OHe⁹⁺ at a bond length of 2.5, lowest δ state: bounding the mean distance from the nucleus of charge 8 from both sides by a moment bootstrap

An electron moves around two fixed nuclei on the z axis: A, of charge 8, at z = −1.25, and B, of charge 2, at z = 1.25. Its distances are a from A and b from B. E is the lowest level with angular momentum 2 about the z axis. In atomic units, without the constant Coulomb energy between A and B,
  H = −∇²/2 + V, with V = −8/a − 2/b.
Take it as known from a trial state that E ≤ −4.30039. The trial state's other means are not bounds, however. The task is to bound the mean distance from the nucleus of charge 8 in the exact state, without a basis set.

The configurations are |a − b| ≤ 2.5 ≤ a + b. Let c = (a² + b² − 6.25)/(2ab), the cosine of the angle between the directions to A and B. The lowest state is unique and has no nodes beyond those that its symmetry forces, so it is χ times a function of a and b, where χ = (x + iy)². As ∇²χ = 0, ∇²(χf) = χΔf, where Δf = ∇²f + 2∇χ·∇f/χ. Then
  |∇a|² = 1, |∇b|² = 1, ∇a·∇b = c, Δa = 6/a, Δb = 6/b.
The quantity to bound is the mean of O = a. In the trial state, which comes from a large variational calculation, this mean is about 1.294 (computed).

Let ψ be the lowest state, ⟨X⟩ the mean of X with weight |ψ|², and g = ∇ ln(ψ/χ). For any function f, ⟨f(H − E)⟩ = 0, which after integrating by parts reads
  ⟨f|g|²/2 + f(V − E) − Δf/4⟩ = 0.
For any vector field Y, integrating by parts gives
  ⟨Y·g + div Y/2⟩ = 0,
where div includes the weight |χ|², so that div(h∇v) = ∇h·∇v + hΔv. Here Y and ∇f must stay bounded near the charges, have no jumps, and grow at most like a power, so that no boundary term is left. The bootstrap keeps a few of these identities, forgets that they come from a wave function, and allows any probability distribution of the configuration and of g that satisfies them. The bound is the most extreme mean of any allowed distribution. An identity that this distribution already satisfies can't improve it alone. One that it violates may not either, if other distributions tie with it. To prove a bound, add the identities with multipliers, so that f and Y become sums. Completing the square in g gives
  ⟨f(V − E) − Δf/4 + div Y/2 − |Y|²/(2f)⟩ ≤ 0, provided that f ≥ 0.
As f ≥ 0, this stays true with E raised to −4.30039. Call the function in these brackets U. Then if O + U ≥ C everywhere, ⟨O⟩ ≥ C, and if O − U ≤ C everywhere, ⟨O⟩ ≤ C. “Proved” means that this was verified rigorously for all configurations by Bernstein subdivision. Proved bounds are rounded outwards. Limits are for ε → 0⁺, and a vanishing probability can still add to a mean that is large there. The distributions are rounded, so they meet even the kept identities only to within about 3% of their terms.

Each round scans a list of 28 simple identities (27 for the upper bound) for single additions, taking each f with its matching Y. It also looks for groups, by adding all the identities up to some degree and, if they gain, dropping the least useful in turn. It sets aside additions that gain too little, are numerically doubtful, or would bring more than 6 new identities or 14 in all. Of the rest it keeps the one with the largest estimate of ln(old gap/new gap)/(n + 1), even if another has a better bound. Here n is the number of identities added, and the gap is to the trial state's mean of O. Any other additions shown are picked afterwards, and only if their bounds are worse and don't nearly tie. The tests on the distributions also come afterwards, and play no part in the choice.

First the lower bound. Start with (1), (2) and (3):
  (1) f = 1: ⟨|g|²⟩/2 − 8⟨1/a⟩ − 2⟨1/b⟩ − E = 0.
  (2) Y = ∇a: ⟨∇a·g⟩ + 3⟨1/a⟩ = 0.
  (3) Y = ∇b: ⟨∇b·g⟩ + 3⟨1/b⟩ = 0.
With f = 0.07 and Y = 0.3∇a + 0.05∇b, ⟨O⟩ ≥ 0.59 is proved.
The allowed distribution with the smallest ⟨O⟩ is about this one (computed), which no wave function has:
  probability 1 at a = 0.61, b = 3.11 (on the axis, on the side of A), with g = −4.29∇a − 0.71∇b
  probability 1.3ε at a = 2.5 + ε, b = ε (at B), with g = −4.29∇a − 0.71∇b

Round 1. Some of the candidate identities, tested on this distribution with E = −4.30039:
  (4) f = b: ⟨b|g|²⟩/2 − 3⟨1/b⟩/2 − 2 − 8⟨b/a⟩ − E⟨b⟩ = 0.
    Here the left side is 38.9 − 2.4 − 2.0 − 40.8 + 13.4 ≈ 7.1.
  (5) Y = b∇a: ⟨b∇a·g⟩ + 3⟨b/a⟩ + ⟨c⟩/2 = 0.
    Here the left side is −15.6 + 15.3 + 0.5 ≈ 0.2.
  (6) f = a: ⟨a|g|²⟩/2 − 3⟨1/a⟩/2 − 8 − 2⟨a/b⟩ − E⟨a⟩ = 0.
    Here the left side is 7.63 − 2.46 − 8.00 − 6.89 + 2.62 ≈ −7.10.
  (7) Y = b∇b: ⟨b∇b·g⟩ + 7/2 = 0.
    Here the left side is −15.6 + 3.5 ≈ −12.1.
  (8) f = ab: ⟨ab|g|²⟩/2 − 3⟨a/b⟩/2 − 3⟨b/a⟩/2 − 2⟨a⟩ − 8⟨b⟩ − ⟨c⟩/2 − E⟨ab⟩ = 0.
    Here the left side is 23.7 − 5.2 − 7.6 − 1.2 − 24.9 − 0.5 + 8.2 ≈ −7.5.
  (9) Y = ab∇a: ⟨ab∇a·g⟩ + 7⟨b⟩/2 + ⟨ac⟩/2 = 0.
    Here the left side is −9.5 + 10.9 + 0.3 ≈ 1.7.
  (10) Y = ab∇b: ⟨ab∇b·g⟩ + 7⟨a⟩/2 + ⟨bc⟩/2 = 0.
    Here the left side is −9.49 + 2.14 + 1.56 ≈ −5.79.
  (11) Y = a∇a: ⟨a∇a·g⟩ + 7/2 = 0.
    Here the left side is −3.05 + 3.50 ≈ 0.45.
  (12) Y = a∇b: ⟨a∇b·g⟩ + 3⟨a/b⟩ + ⟨c⟩/2 = 0.
    Here the left side is −3.1 + 10.3 + 0.5 ≈ 7.7.
  (13) f = b²: ⟨b²|g|²⟩/2 − 7/2 − 8⟨b²/a⟩ − 2⟨b⟩ − E⟨b²⟩ = 0.
    Here the left side is 121 − 4 − 127 − 6 + 42 ≈ 26.
  (14) Y = b²∇a: ⟨b²∇a·g⟩ + 3⟨b²/a⟩ + ⟨bc⟩ = 0.
    Here the left side is −48.4 + 47.6 + 3.1 ≈ 2.3.
  (15) Y = b²∇b: ⟨b²∇b·g⟩ + 4⟨b⟩ = 0.
    Here the left side is −48.4 + 12.4 ≈ −36.0.
Adding identities to those kept so far would give (computed):
  (4), (5) and (6): ⟨O⟩ ≥ 1.18
  (4), (5) and (7): ⟨O⟩ ≥ 1.08
  (8), (9) and (10): ⟨O⟩ ≥ 0.96
  (6), (11) and (12): ⟨O⟩ ≥ 0.96
  (13), (14) and (15): ⟨O⟩ ≥ 0.98
Keep (4), (5) and (6). Leaving one of them out would give, for example (computed):
  (4) and (6) alone: ⟨O⟩ ≥ 0.75
  (4) and (5) alone: ⟨O⟩ ≥ 1.07
With f = 0.516 − 0.084a + 0.66b and Y = (0.8 + 2b)∇a + 0.59∇b, ⟨O⟩ ≥ 1.176 is proved.
The allowed distribution with the smallest ⟨O⟩ is about this one (computed), which no wave function has:
  probability 0.97 at a = 1.01, b = 2.62 (on the side of A), with g = −2.8∇a − 0.27∇b
  probability 0.03 at a = 3.3, b = 0.8 (on the axis, on the side of B), with g = −3.13∇a − 0.77∇b
  probability 0.098ε at a = 1/ε, b = 1/ε + 2.5 (far away, on the axis, on the side of A), with g = −3.47∇a

Round 2. Some of the candidate identities, tested on this distribution with E = −4.30039:
  (12) as above.
    Here the left side is −1.84 + 1.49 + 0.16 ≈ −0.19.
  (11) as above.
    Here the left side is −3.55 + 3.50 ≈ −0.05.
  (7) as above.
    Here the left side is −3.32 + 3.50 ≈ 0.18.
  (13) as above.
    Here the left side tends to +∞.
  (14) as above.
    Here the left side tends to −∞.
  (8) as above.
    Here the left side tends to +∞.
  (9) as above.
    Here the left side tends to −∞.
  (10) as above.
    Here the left side tends to −∞.
Adding identities to those kept so far would give (computed):
  (12): ⟨O⟩ ≥ 1.194
  (11): ⟨O⟩ ≥ 1.197
  (7), (8), (9), (11), (13) and (14): ⟨O⟩ ≥ 1.266
  (7): no gain (meaning under about 1% of what is left to gain)
  (8), (9) and (10): ⟨O⟩ ≥ 1.201
Keep (7), (8), (9), (11), (13) and (14). Leaving one of them out would give, for example (computed):
  (7), (9), (11), (13) and (14) alone: ⟨O⟩ ≥ 1.221
  (7), (8), (11), (13) and (14) alone: ⟨O⟩ ≥ 1.227
With f = 3.2765 − 1.237a + 1.091b + 0.23ab − 0.207b² and Y = (6.63 − 3a + 3.74b + 0.6ab − 0.6b²)∇a + (1.527 − 0.34b)∇b, ⟨O⟩ ≥ 1.264 is proved.
The allowed distribution with the smallest ⟨O⟩ is about this one (computed), which no wave function has:
  probability 0.855 at a = 1.14, b = 2.67 (on the side of A), with g = −2.68∇a − 0.15∇b
  probability 0.097 at a = 1.9, b = 3.8 (on the side of A), with g = −2.89∇a − 0.063∇b
  probability 0.034 at a = 1.65, b = 0.85 (between A and B, on the side of B), with g = −2.25∇a − 0.53∇b
  probability 0.01 at a = 5, b = 2.5 (on the axis, on the side of B), with g = −3.38∇a − 0.48∇b
  probability 0.004 at a = 0.05, b = 2.55 (on the axis, on the side of A), with g = −2.61∇a − 0.14∇b

Round 3. Some of the candidate identities, tested on this distribution with E = −4.30039:
  (16) Y = a²∇b: ⟨a²∇b·g⟩ + 3⟨a²/b⟩ + ⟨ac⟩ = 0.
    Here the left side is −2.89 + 2.15 + 0.49 ≈ −0.25.
  (17) Y = a²∇a: ⟨a²∇a·g⟩ + 4⟨a⟩ = 0.
    Here the left side is −5.19 + 5.06 ≈ −0.13.
  (12) as above.
    Here the left side is −1.62 + 1.50 + 0.18 ≈ 0.06.
Adding identities to those kept so far would give (computed):
  (16): ⟨O⟩ ≥ 1.2673
  (17): ⟨O⟩ ≥ 1.2661
  (12): ⟨O⟩ ≥ 1.2680
  (12) and (16): ⟨O⟩ ≥ 1.2796
Keep (12) and (16). With f = 3.9888 − 1.546a + 0.853b + 0.244ab − 0.186b² and Y = (9.18 − 4a + 2.8b + 0.7ab − 0.54b²)∇a + (1.027 + 0.4a − 0.29b − 0.1a²)∇b, ⟨O⟩ ≥ 1.2792 is proved.

Now the upper bound. Start with (1), (2) and (3).
No bound is found with these alone, so the search first adds (16), (17) and (18):
  (18) f = a²: ⟨a²|g|²⟩/2 − 7/2 − 2⟨a²/b⟩ − 8⟨a⟩ − E⟨a²⟩ = 0.
With f = 0.01 + 0.216a² and Y = (0.04 + 0.37a²)∇a + (0.16a² − 0.09)∇b, ⟨O⟩ ≤ 1.64 is proved.
The allowed distribution with the largest ⟨O⟩ is about this one (computed), which no wave function has:
  probability 0.76 at a = 1.87, b = 4.37 (on the axis, on the side of A), with g = −1.74∇a − 0.613∇b
  probability 0.24 at a = 0.83, b = 1.67 (between A and B, on the side of A), with g = −1.86∇a − 0.13∇b
  probability 0.14ε at a = 2.5 + ε, b = ε (at B), with g = −1.73∇a − 0.669∇b
  probability 0.025ε at a = ε, b = 2.5 + ε (at A), with g = −4∇a + 9∇b

Round 1. Some of the candidate identities, tested on this distribution with E = −4.30039:
  (11) as above.
    Here the left side is −3.69 + 3.50 ≈ −0.19.
  (7) as above.
    Here the left side is −7.12 + 3.50 ≈ −3.62.
  (10) as above.
    Here the left side is −14.0 + 5.7 + 1.5 ≈ −6.8.
  (12) as above.
    Here the left side is −3.00 + 2.38 + 0.26 ≈ −0.36.
  (9) as above.
    Here the left side is −15.2 + 13.0 + 0.6 ≈ −1.6.
Adding identities to those kept so far would give (computed):
  (11): ⟨O⟩ ≤ 1.58
  (7): ⟨O⟩ ≤ 1.41
  (10): ⟨O⟩ ≤ 1.40
  (12): ⟨O⟩ ≤ 1.53
  (9): ⟨O⟩ ≤ 1.57
Keep (10). With f = 1.237 + 0.189a² and Y = (3.3 + 0.3a²)∇a + (0.095 + 0.25a² − 0.06ab)∇b, ⟨O⟩ ≤ 1.408 is proved.
The allowed distribution with the largest ⟨O⟩ is about this one (computed), which no wave function has:
  probability 0.859 at a = 1.38, b = 3 (on the side of A), with g = −2.42∇a − 0.2∇b
  probability 0.11 at a = 0.95, b = 1.55 (between A and B, on the side of A), with g = −2.54∇a − 0.17∇b
  probability 0.031 at a = 3.8, b = 1.3 (on the axis, on the side of B), with g = −1.92∇a − 0.859∇b
  probability 0.097ε at a = ε, b = 2.5 + ε (at A), with g = −2.67∇a − 0.077∇b

Round 2. Some of the candidate identities, tested on this distribution with E = −4.30039:
  (19) f = a²b: ⟨a²b|g|²⟩/2 − 3⟨a²/b⟩/2 − 7⟨b⟩/2 − 2⟨a²⟩ − 8⟨ab⟩ − ⟨ac⟩ − E⟨a²b⟩ = 0.
    Here the left side is 18.5 − 1.4 − 9.8 − 4.4 − 31.0 − 0.7 + 24.3 ≈ −4.5.
  (20) Y = a²b∇a: ⟨a²b∇a·g⟩ + 4⟨ab⟩ + ⟨a²c⟩/2 = 0.
    Here the left side is −14.4 + 15.5 + 0.6 ≈ 1.7.
  (21) Y = a²b∇b: ⟨a²b∇b·g⟩ + 7⟨a²⟩/2 + ⟨abc⟩ = 0.
    Here the left side is −8.91 + 7.64 + 1.99 ≈ 0.72.
  (12) as above.
    Here the left side is −1.93 + 1.66 + 0.20 ≈ −0.07.
  (4) as above.
    Here the left side is 8.9 − 0.6 − 2.0 − 18.4 + 12.0 ≈ −0.1.
  (5) as above.
    Here the left side is −7.04 + 6.90 + 0.20 ≈ 0.06.
  (7) as above.
    Here the left side is −3.73 + 3.50 ≈ −0.23.
  (11) as above.
    Here the left side is −3.58 + 3.50 ≈ −0.08.
Adding identities to those kept so far would give (computed):
  (19), (20) and (21): ⟨O⟩ ≤ 1.328
  (12): ⟨O⟩ ≤ 1.401
  (4), (5) and (7): ⟨O⟩ ≤ 1.389
  (11): ⟨O⟩ ≤ 1.400
Keep (19), (20) and (21). Leaving one of them out would give, for example (computed):
  (19) and (20) alone: ⟨O⟩ ≤ 1.373
  (19) and (21) alone: no gain
With f = 0.6675 + 0.2772a² + 0.024a²b and Y = (1.78 + 0.4a² + 0.17a²b)∇a + (0.01 + 0.3a² + 0.06ab − 0.1a²b)∇b, ⟨O⟩ ≤ 1.33 is proved.
The allowed distribution with the largest ⟨O⟩ is about this one (computed), which no wave function has:
  probability 0.659 at a = 1.57, b = 2.86 (on the side of A), with g = −2.61∇a − 0.21∇b
  probability 0.18 at a = 0.76, b = 3.26 (on the axis, on the side of A), with g = −2.67∇a − 0.16∇b
  probability 0.15 at a = 0.8, b = 1.7 (between A and B, on the side of A), with g = −2.55∇a − 0.2∇b
  probability 0.011 at a = 3.8, b = 1.3 (on the axis, on the side of B), with g = −2.1∇a − 0.54∇b
  probability 0.23ε³ at a = 1/ε, b = 1/ε + 2.5 (far away, on the axis, on the side of A), with g = −7.08∇a + 4.17∇b
  probability 0.041ε at a = ε, b = 2.5 + ε (at A), with g = −2.67∇a − 0.015∇b

Round 3. Some of the candidate identities, tested on this distribution with E = −4.30039:
  (7) as above.
    Here the left side is −3.90 + 3.50 ≈ −0.40.
Adding identities to those kept so far would give (computed):
  (7): ⟨O⟩ ≤ 1.310
Keep (7). With f = 1.88398 + 0.1561a² + 0.0717a²b and Y = (5.03 + 0.03a² + 0.31a²b)∇a + (0.19 − 0.08b + 0.315a² + 0.127ab − 0.1a²b)∇b, ⟨O⟩ ≤ 1.3108 is proved.
The allowed distribution with the largest ⟨O⟩ is about this one (computed), which no wave function has:
  probability 0.838 at a = 1.21, b = 2.81 (on the side of A), with g = −2.64∇a − 0.19∇b
  probability 0.079 at a = 2.7, b = 3.2 (on the side of A), with g = −2.66∇a − 0.21∇b
  probability 0.053 at a = 1.25, b = 1.25 (between A and B, in the midplane), with g = −2.51∇a − 0.26∇b
  probability 0.027 at a = 0.2, b = 2.3 (between A and B, on the side of A), with g = −2.67∇a − 0.036∇b
  probability 0.003 at a = 3.5, b = 1 (on the axis, on the side of B), with g = −1.97∇a − 0.682∇b
  probability 0.034ε³ at a = 1/ε + 2.5, b = 1/ε (far away, on the axis, on the side of B), with g = −4.32∇a + 1.39∇b

Round 4. Some of the candidate identities, tested on this distribution with E = −4.30039:
  (4) as above.
    Here the left side is 10.2 − 0.6 − 2.0 − 19.2 + 11.8 ≈ 0.2.
  (5) as above.
    Here the left side is −7.45 + 7.21 + 0.18 ≈ −0.06.
  (22) Y = ab²∇b: ⟨ab²∇b·g⟩ + 4⟨ab⟩ + ⟨b²c⟩/2 = 0.
    Here the left side is −15.3 + 14.6 + 1.7 ≈ 1.0.
  (11) as above.
    Here the left side is −3.55 + 3.50 ≈ −0.05.
Adding identities to those kept so far would give (computed):
  (4) and (5): ⟨O⟩ ≤ 1.3061
  (22): ⟨O⟩ ≤ 1.3036
  (5): ⟨O⟩ ≤ 1.3061
  (11): ⟨O⟩ ≤ 1.3082
Keep (22). With f = 2.6362 + 0.13343a² + 0.0758a²b and Y = (7.033 − 0.07a² + 0.33a²b)∇a + (0.339 − 0.13b + 0.358a² + 0.135ab − 0.12a²b + 0.01ab²)∇b, ⟨O⟩ ≤ 1.304 is proved.

Together, 1.2792 ≤ ⟨O⟩ ≤ 1.304.